CH₃ torsion in methyl thiocyanate: the A–E splitting

The CH₃ group of methyl thiocyanate (SMILES CSC#N) turns about its C–S bond. In cm⁻¹, on 2π-periodic functions,

H = −5.43 d²/dφ² + V, V = 570(1 − cos 3φ)/2 − 3(1 − cos 6φ)/2.

V was fitted to MP2/def2-TZVPP energies along a relaxed scan, and F = 5.43 comes from the reduced moment of inertia; the rounded numbers define H.

H mixes the waves exp(imφ) only within a class of m modulo 3. Let E_A and E_E be the lowest levels for m ≡ 0 and m ≡ 1, and bound δ = E_E − E_A. All claims are about this model, not about experiment.

Bounds, including derived ones, are rounded outwards (lower ones down, upper ones up). Widths, ratios and the difference of two Ritz values come from the printed numbers.

With c = cos 3φ, V = 282 − 285c + 3c² ≥ 0. The positive function exp(bc) has local energy Hψ/ψ = V + 48.87(bc − b²(1 − c²)). At b = 1.56 that is 163.07 − 208.7628c + 121.93c², least at c = 0.856, so by Barta's inequality both levels are at least 73.71.

In plane waves the diagonal is 5.43m² + 283.5, and m is coupled to m ± 3 by −142.5 and to m ± 6 by 0.75. For E_E keep the 5 waves m = −5, −2, 1, 4, 7, whose diagonal entries are 419.25, 305.22, 288.93, 370.38, 549.57. The lowest eigenvector of this block is about (0.244, 0.580, 0.665, 0.385, 0.116), and gives E_E ≤ 82.46.

Since V ≥ 0 and E_E ≤ 82.5, on the omitted waves H − E_E is at least the diagonal matrix 5.43m² − 82.5, which is 265.02 at m = −8, 460.5 at m = 10, 574.53 at m = −11 and 835.17 at m = 13, and larger beyond. Eliminating them (a Schur complement) therefore takes at most Σₘ H_am H_mb/(5.43m² − 82.5) from the block, as a matrix in a and b. The corners lose 142.5²/265.02 + 0.75²/574.53 = 76.623 at m = −5 and 142.5²/460.5 + 0.75²/835.17 = 44.097 at m = 7; the off-diagonal entries beside them lose −0.403 and −0.232, and the diagonal loses 0.00212 at m = −2 and 0.00122 at m = 4. With 76.13 subtracted from its diagonal, the lowered block has the positive pivots 266.5, 153.3, 81.10, 46.29, 0.12. So E_E ≥ 76.13.

Keeping more waves of least |m| in each class gives:

waves | E_A | E_E | δ | width/final δ | time
1 | ≤ 283.5 | ≤ 289.0 | no bound | – | 2 ms
3 | [−23, 106] | [−472, 109] | [−578, 132] | 430000 | 10 ms
5 | [77.81, 81.62] | [76.13, 82.46] | [−6, 5] | 6700 | 20 ms
7 | [79.538, 79.634] | [79.50, 79.70] | [−0.14, 0.17] | 190 | 30 ms
9 | [79.5654, 79.5667] | [79.5667, 79.5697] | [0.0000, 0.0043] | 2.6 | 40 ms
11 | [79.5656984, 79.5657059] | [79.567347, 79.567370] | [0.001641, 0.001672] | 0.019 | 60 ms
13 | [79.565699519, 79.565699544] | [79.567350573, 79.567350662] | [0.00165102, 0.00165115] | 7.9×10⁻⁵ | 80 ms

With 1 wave the omitted floor, 48.87 at |m| = 3, is not above the rounded upper bound 283.5, so E_A has no Schur bound. Barta's bound misses E_A by 5.9, or 3600 times δ, and the Schur bound overtakes it with 5 waves. The two levels' brackets separate with 11 waves. The difference of two Ritz values is no bound: with 7 waves it is 0.066. For methyl thiocyanate the splitting is 49.496 to 49.501 MHz, 0.000304 of the free rotor's value 5.43 cm⁻¹.

Changing one thing at a time:

change | waves | E_A | δ | lower end/0.00165102
CD₃ (F = 2.84) | 17 | [58.165, 58.166] | [7.815×10⁻⁶, 7.816×10⁻⁶] | 0.00473
CT₃ (F = 1.98) | 21 | [48.786, 48.787] | [1.744×10⁻⁷, 1.745×10⁻⁷] | 0.000106
cos 6φ term dropped | 15 | [80.268, 80.269] | [0.00160821, 0.00160822] | 0.974
coefficient 570 lowered to 480 | 13 | [72.632, 72.633] | [0.004442, 0.004443] | 2.69
coefficient 570 raised to 660 | 15 | [85.962, 85.963] | [0.0006550, 0.0006551] | 0.397

Without the term in cos 6φ H is Mathieu's operator with q = 570/48.87 ≈ 11.6636. The deep-well formula 293.22·√(2/π)·q^(3/4)·exp(−4√q) gives 0.001724, which is 1.07 times the certified 0.00160821.

Gaps and ratios use the printed bounds unless stated. Intermediate decimals and uncertified values are each rounded from full precision. The final splitting is the row with 13 waves.